What does it cost to align the spins of Tb¹⁶⁺?

Tb¹⁶⁺ (indium-like terbium) has 49 electrons and a fixed nucleus, with H = Σᵢ(−½∇ᵢ² − 65/rᵢ) + W (continuum, nonrelativistic, atomic units), where W sums 1/rᵢⱼ over 1176 pairs. Bound the lowest energy E(S) at total spin S = 1/2, 9/2, 15/2, 23/2, 29/2, 37/2, 39/2, 47/2 and 49/2, and compare it with the ground state's, E₀.

Bounds, including those on the percentage cost of full polarization, are rounded outwards (lower ones down, upper ones up). Gaps and percentages come from the printed numbers.

The Hartree–Fock determinant [Kr] 4d¹⁰ 4f³ ⁴I° gives E₀ ≤ −11144. A multiplet of spin S or more has a component with 49/2 + S electrons up and 49/2 − S down, which fill levels separately. Without W, shell n holds n² of each at −2112.5/n²:

S | up, by shell | down, by shell | Σ 1/(2n²) | E(S) ≥
1/2 | 1 + 4 + 9 + 11 | 1 + 4 + 9 + 10 | 117/32 | −15448
9/2 | 1 + 4 + 9 + 15 | 1 + 4 + 9 + 6 | 117/32 | −15448
15/2 | 1 + 4 + 9 + 16 + 2 | 1 + 4 + 9 + 3 | 2907/800 | −15353
23/2 | 1 + 4 + 9 + 16 + 6 | 1 + 4 + 8 | 802/225 | −15060
29/2 | 1 + 4 + 9 + 16 + 9 | 1 + 4 + 5 | 778/225 | −14610
37/2 | 1 + 4 + 9 + 16 + 13 | 1 + 4 + 1 | 746/225 | −14009
39/2 | 1 + 4 + 9 + 16 + 14 | 1 + 4 | 82/25 | −13858
47/2 | 1 + 4 + 9 + 16 + 18 | 1 | 143/50 | −12084
49/2 | 1 + 4 + 9 + 16 + 19 | 0 | 119/50 | −10056

This already excludes S = 49/2 for the ground state. Smearing the 49 electrons to Gaussians of width s lowers their repulsion, and their difference from a screening charge (charges q shaped like exp(−r²/a²)) has a positive Coulomb energy. Dropping that square gives Onsager's inequality W ≥ Σᵢu(rᵢ) − D, with u(r) = maxₛ[Σq erf(r/√(a² + s²))/r − 1/(√(2π)s)] and D = ΣΣqq′/√(π(a² + a′²)). That leaves independent electrons, whose lowest levels we add up. In −½∇² − 65/r + u with no condition on the spin, (q, a) = (1.7, 0.023), (5.8, 0.065), (16.2, 0.17), (25, 0.48) gives D ≤ 3651.99 and, per electron, the lower bounds 1s² −1823.07, 2s² −307.24, 2p⁶ −294.67, 3s² −80.27, 3p⁶ −74.42, 3d¹⁰ −63.22, 4s² −26.83, 4p⁶ −24.41, 4d¹⁰ −19.97, 4f³ −14.29, so E₀ ≥ −7710.59 − 3651.99 ≥ −11363.

Refitting the screening for each S, and taking a determinant of that spin, brackets each excitation energy:

S | determinant | E(S) ≤ | E(S) ≥ | E(S) − E₀
1/2 | [Kr] 4d¹⁰ 4f³ | −11144 | −11363 | 0 to 219
9/2 | [Kr] 4d⁷ 4f⁶ | −11129 | −11346 | 0 to 234
15/2 | [Ar] 3d¹⁰ 4s² 4p⁵ 4d⁵ 4f⁷ 5s 5p | −11106 | −11320 | 0 to 257
23/2 | [Ar] 3d⁹ 4s 4p³ 4d⁵ 4f⁷ 5s 5p³ 5d² | −11013 | −11218 | 0 to 350
29/2 | [Ar] 3d⁶ 4s 4p³ 4d⁵ 4f⁷ 5s 5p³ 5d⁵ | −10845 | −11038 | 106 to 518
37/2 | [Ne] 3s² 3p³ 3d⁵ 4s 4p³ 4d⁵ 4f⁷ 5s 5p³ 5d⁵ 5f⁴ | −10559 | −10734 | 410 to 804
39/2 | [Ne] 3s 3p³ 3d⁵ 4s 4p³ 4d⁵ 4f⁷ 5s 5p³ 5d⁵ 5f⁵ | −10477 | −10646 | 498 to 886
47/2 | 1s² 2s 2p³ 3s 3p³ 3d⁵ 4s 4p³ 4d⁵ 4f⁷ 5s 5p³ 5d⁵ 5f⁷ 6s 6p | −9199 | −9327 | 1817 to 2164
49/2 | 1s 2s 2p³ 3s 3p³ 3d⁵ 4s 4p³ 4d⁵ 4f⁷ 5s 5p³ 5d⁵ 5f⁷ 6s 6p² | −7322 | −7426 | 3718 to 4041

Here are the certificates for four of these rows. For S = 23/2, (q, a) = (2.1, 0.025), (7.8, 0.078), (19.4, 0.22), (19.1, 0.62) and D ≤ 3441.05 (the unrounded sum of self-energies near 70.4, 311, 682, 235 and cross terms near 226, 208, 72.9, 732, 269, 636). For S = 29/2, (q, a) = (2.3, 0.026), (8.5, 0.082), (19, 0.25), (18.7, 0.7) and D ≤ 3216.43 (the unrounded sum of self-energies near 81.2, 352, 576, 199 and cross terms near 256, 196, 69.3, 693, 254, 539). For S = 39/2, (q, a) = (2.3, 0.026), (8.9, 0.086), (16.2, 0.27), (21.4, 0.76) and D ≤ 2902.05 (the unrounded sum of self-energies near 81.2, 367, 388, 240 and cross terms near 257, 155, 73.0, 574, 281, 485). For S = 49/2, (q, a) = (1.9, 0.038), (6.4, 0.11), (16.6, 0.29), (23.7, 0.76) and D ≤ 2321.85 (the unrounded sum of self-energies near 37.9, 149, 379, 295 and cross terms near 118, 122, 66.8, 387, 223, 546). Lower bounds on the filled levels:

subshell | S = 23/2 | S = 29/2 | S = 39/2 | S = 49/2
1s | 1↑ 1↓ −1830.51 | 1↑ 1↓ −1839.34 | 1↑ 1↓ −1855.22 | 1↑ −1923.30
2s | 1↑ 1↓ −313.79 | 1↑ 1↓ −322.37 | 1↑ 1↓ −335.09 | 1↑ −369.18
2p | 3↑ 3↓ −301.43 | 3↑ 3↓ −310.17 | 3↑ 3↓ −323.52 | 3↑ −362.71
3s | 1↑ 1↓ −84.94 | 1↑ 1↓ −90.45 | 1↑ −98.66 | 1↑ −112.15
3p | 3↑ 3↓ −79.22 | 3↑ 3↓ −84.96 | 3↑ −93.53 | 3↑ −108.40
3d | 5↑ 4↓ −68.36 | 5↑ 1↓ −74.80 | 5↑ −84.16 | 5↑ −100.96
4s | 1↑ −29.73 | 1↑ −32.07 | 1↑ −35.68 | 1↑ −40.59
4p | 3↑ −27.30 | 3↑ −29.65 | 3↑ −33.34 | 3↑ −38.58
4d | 5↑ −22.84 | 5↑ −25.26 | 5↑ −29.10 | 5↑ −34.64
4f | 7↑ −17.10 | 7↑ −19.58 | 7↑ −23.78 | 7↑ −29.04
5s | 1↑ −13.68 | 1↑ −14.45 | 1↑ −15.59 | 1↑ −17.31
5p | 3↑ −12.68 | 3↑ −13.42 | 3↑ −14.53 | 3↑ −16.32
5d | 2↑ −10.89 | 5↑ −11.59 | 5↑ −12.66 | 5↑ −14.42
5f | empty | empty | 5↑ −10.35 | 7↑ −11.83
5g | empty | empty | empty | 2↑ −8.81
6s | empty | empty | empty | 1↑ −9.25

So E(23/2) ≥ −7776.65 − 3441.05 ≥ −11218, E(29/2) ≥ −7820.94 − 3216.43 ≥ −11038, E(39/2) ≥ −7743.68 − 2902.05 ≥ −10646 and E(49/2) ≥ −5103.62 − 2321.85 ≥ −7426. As −11038 > −11144, every ground state of Tb¹⁶⁺ has S ≤ 27/2. S = 23/2 is not excluded: its determinant is 131 above the best one, but its gap is 205. Between neighbouring rows the bounds prove E(29/2) < E(37/2), E(39/2) < E(47/2) and E(47/2) < E(49/2).

Each gap, split by evaluating the steps in the determinant, against its exchange energy X (uncertified):

S | gap | smearing loss | dropped square | the rest | X | gap/X
1/2 | 219 | 96 | 120 | 3 | 231 | 0.95
9/2 | 217 | 95 | 120 | 2 | 231 | 0.94
15/2 | 214 | 93 | 119 | 2 | 231 | 0.93
23/2 | 205 | 89 | 114 | 2 | 228 | 0.90
29/2 | 193 | 83 | 108 | 2 | 222 | 0.87
37/2 | 175 | 74 | 98 | 3 | 217 | 0.81
39/2 | 169 | 72 | 95 | 2 | 217 | 0.78
47/2 | 128 | 52 | 74 | 2 | 198 | 0.65
49/2 | 104 | 38 | 64 | 2 | 182 | 0.57

From S = 1/2 to 49/2 the antiparallel pairs, which no Fermi hole keeps apart, go from 600 to 0, and the smearing loss from 42% to 21% of X. Full polarization costs between 33.3% and 35.6% of the total binding energy.